Bounds on Be₂H⁷⁺ (isosceles triangle with apex angle 90°, R = 1.5 bohr) carried over from other molecules

Two electrons move in the continuum around fixed nuclei: Be(1) and Be(2) are each a distance R from H, at an angle of 90°, where R = 1.5. In atomic units Ĥ = h₁ + h₂ + 1/r₁₂, with h = −∇²/2 − 4/r_Be(1) − 1/r_H − 4/r_Be(2). Energies omit the nuclear repulsion, 2·4/1.5 + 16/2.1213 ≈ 12.876. The point group is C2v, with Be(1) at (0, 1.06, −0.12), H at (0, 0, 0.94) and Be(2) at (0, −1.06, −0.12). How well do certified results for other charges and sizes bound the energy E of its lowest singlet and triplet, with no new integral?

Bounds are rounded outwards (lower ones down, upper ones up), with L/κ and its weighted sum rounded down and the cost of missing charge up. Percentages come from the printed numbers.

Let another molecule have the certified lower bound L, and fit on some of these centres when enlarged κ times. Scaling gives κT − ΣZ/r + 1/r₁₂ ≥ L/κ with its charges Z, where T is the kinetic energy. Averaging over equivalent placings shares those charges out. From a library of solved molecules of comparable charge and size, a linear program picks some, with weights w that use no more repulsion than Ĥ has (Σw ≤ 1), and leave a share t = 1 − Σwκ ≥ 0 of T. If charges totalling z are missing once w is rounded down, they and tT are bounded like a hydrogenic atom, which costs z²/t for singlets and 5z²/(8t) for triplets. Then E is at least Σ wL/κ less that cost. Each row names a molecule, its charges and the centres that it is put on, and κ is the first two centres' distance here over that in the molecule (rounded up if irrational).

singlets of diatomics | L | κ | Z at Be(1) | Z at H | L/κ | w
Li₂⁴⁺ (3, 3) on Be(1), Be(2) | −10.670 | 2.12132/3 ≈ 0.70711 | 3 | 0 | −15.090 | 0.436
B₂⁸⁺ (5, 5) on Be(1), Be(2) | −29.508 | 2.12132/2 ≈ 1.06067 | 5 | 0 | −27.821 | 0.333
C₂¹⁰⁺ (6, 6) on Be(1), Be(2) | −43.354 | 2.12132/1.5 ≈ 1.41422 | 6 | 0 | −30.656 | 0.087
N₂¹²⁺ (7, 7) on Be(1), H | −62.137 | 1.5/1 = 1.5 | 3.5 | 7 | −41.425 | 0.142
weighted sum |  | 0.99754021 | 3.992 | 0.994 | −24.3931 | 0.998

With z = 2·0.008 + 0.006 and t = 0.00245979, E ≥ −24.3931 − 0.1968 = −24.5899.

singlets of up to three centres | L | κ | Z at Be(1) | Z at H | L/κ | w
Li₂H⁵⁺ (3, 1, 3) on Be(1), H, Be(2) | −11.782 | 1.5/2 = 0.75 | 3 | 1 | −15.710 | 0.578
Be₂Li⁹⁺ (4, 3, 4) on Be(1), H, Be(2) | −25.028 | 1.5/1.25 = 1.2 | 4 | 3 | −20.857 | 0.14
C₂¹⁰⁺ (6, 6) on Be(1), Be(2) | −43.354 | 2.12132/1.5 ≈ 1.41422 | 6 | 0 | −30.656 | 0.265
N₂¹²⁺ (7, 7) on Be(1), Be(2) | −57.682 | 2.12132/1.5 ≈ 1.41422 | 7 | 0 | −40.788 | 0.015
weighted sum |  | 0.9974816 | 3.989 | 0.998 | −20.7361 | 0.998

With z = 2·0.011 + 0.002 and t = 0.0025184, E ≥ −20.7361 − 0.2288 = −20.9649. From above, the library's best singlet trial function for this shape, that of Li₂H⁵⁺ (3, 1, 3) on Be(1), H, Be(2), with κ = 0.75, has T ≤ 8.950, 1/r₁₂ ≤ 0.361 and Σ1/r ≥ 3.346 at Be(1)/Be(2) and 1.014 at H, so E ≤ 8.950/0.75² + (0.361 − 8·3.346 − 1.014)/0.75 ≤ −20.650.

triplets of diatomics | L | κ | Z at Be(1) | Z at H | L/κ | w
Li₂⁴⁺ (3, 3) on Be(1), Be(2) | −10.670 | 2.12132/3 ≈ 0.70711 | 3 | 0 | −15.090 | 0.346
B₂⁸⁺ (5, 5) on Be(1), Be(2) | −29.508 | 2.12132/2 ≈ 1.06067 | 5 | 0 | −27.821 | 0.378
CB⁹⁺ (6, 5) on H, Be(1) | −38.546 | 1.5/1.25 = 1.2 | 2.5 | 6 | −32.122 | 0.166
C₂¹⁰⁺ (6, 6) on Be(1), Be(2) | −43.352 | 2.12132/1.5 ≈ 1.41422 | 6 | 0 | −30.655 | 0.108
weighted sum |  | 0.99752908 | 3.991 | 0.996 | −24.3805 | 0.998

With z = 2·0.009 + 0.004 and t = 0.00247092, E ≥ −24.3805 − 0.1225 = −24.5030.

triplets of up to three centres | L | κ | Z at Be(1) | Z at H | L/κ | w
Li₂H⁵⁺ (3, 1, 3) on Be(1), H, Be(2) | −11.781 | 1.5/2 = 0.75 | 3 | 1 | −15.708 | 0.598
Be₂Li⁹⁺ (4, 3, 4) on Be(1), H, Be(2) | −24.965 | 1.5/1.25 = 1.2 | 4 | 3 | −20.805 | 0.088
B₃¹³⁺ (5, 5, 5) on Be(1), H, Be(2) | −43.022 | 1.5/1 = 1.5 | 5 | 5 | −28.682 | 0.027
C₂¹⁰⁺ (6, 6) on Be(1), Be(2) | −43.352 | 2.12132/1.5 ≈ 1.41422 | 6 | 0 | −30.655 | 0.285
weighted sum |  | 0.9976527 | 3.991 | 0.997 | −20.7354 | 0.998

With z = 2·0.009 + 0.003 and t = 0.0023473, E ≥ −20.7354 − 0.1175 = −20.8529. From above, the library's best triplet trial function for this shape, that of Li₂H⁵⁺ (3, 1, 3) on Be(1), H, Be(2), with κ = 0.75, has T ≤ 8.960, 1/r₁₂ ≤ 0.361 and Σ1/r ≥ 3.347 at Be(1)/Be(2) and 1.014 at H, so E ≤ 8.960/0.75² + (0.361 − 8·3.347 − 1.014)/0.75 ≤ −20.643.

Solving this system directly shows the losses. In brackets is each bound's distance from the direct upper bound, relative to the ionization energy (the ion's ground energy, from a separate trial function, less this level's upper bound: −10.591 + 20.654 = 10.063 for ¹A₁, −10.591 + 20.653 = 10.062 for ³B₂):

spin | direct enclosure | direct, without electron repulsion | carried lower bounds | carried upper bound
singlet | [−20.6550269, −20.6549740] | −21.192 (5.3%) | −24.5899 (39%), −20.9649 (3.1%) | −20.650 (0.049%)
triplet | [−20.6534496, −20.6534375] | −21.144 (4.9%) | −24.5030 (38%), −20.8529 (2.0%) | −20.643 (0.10%)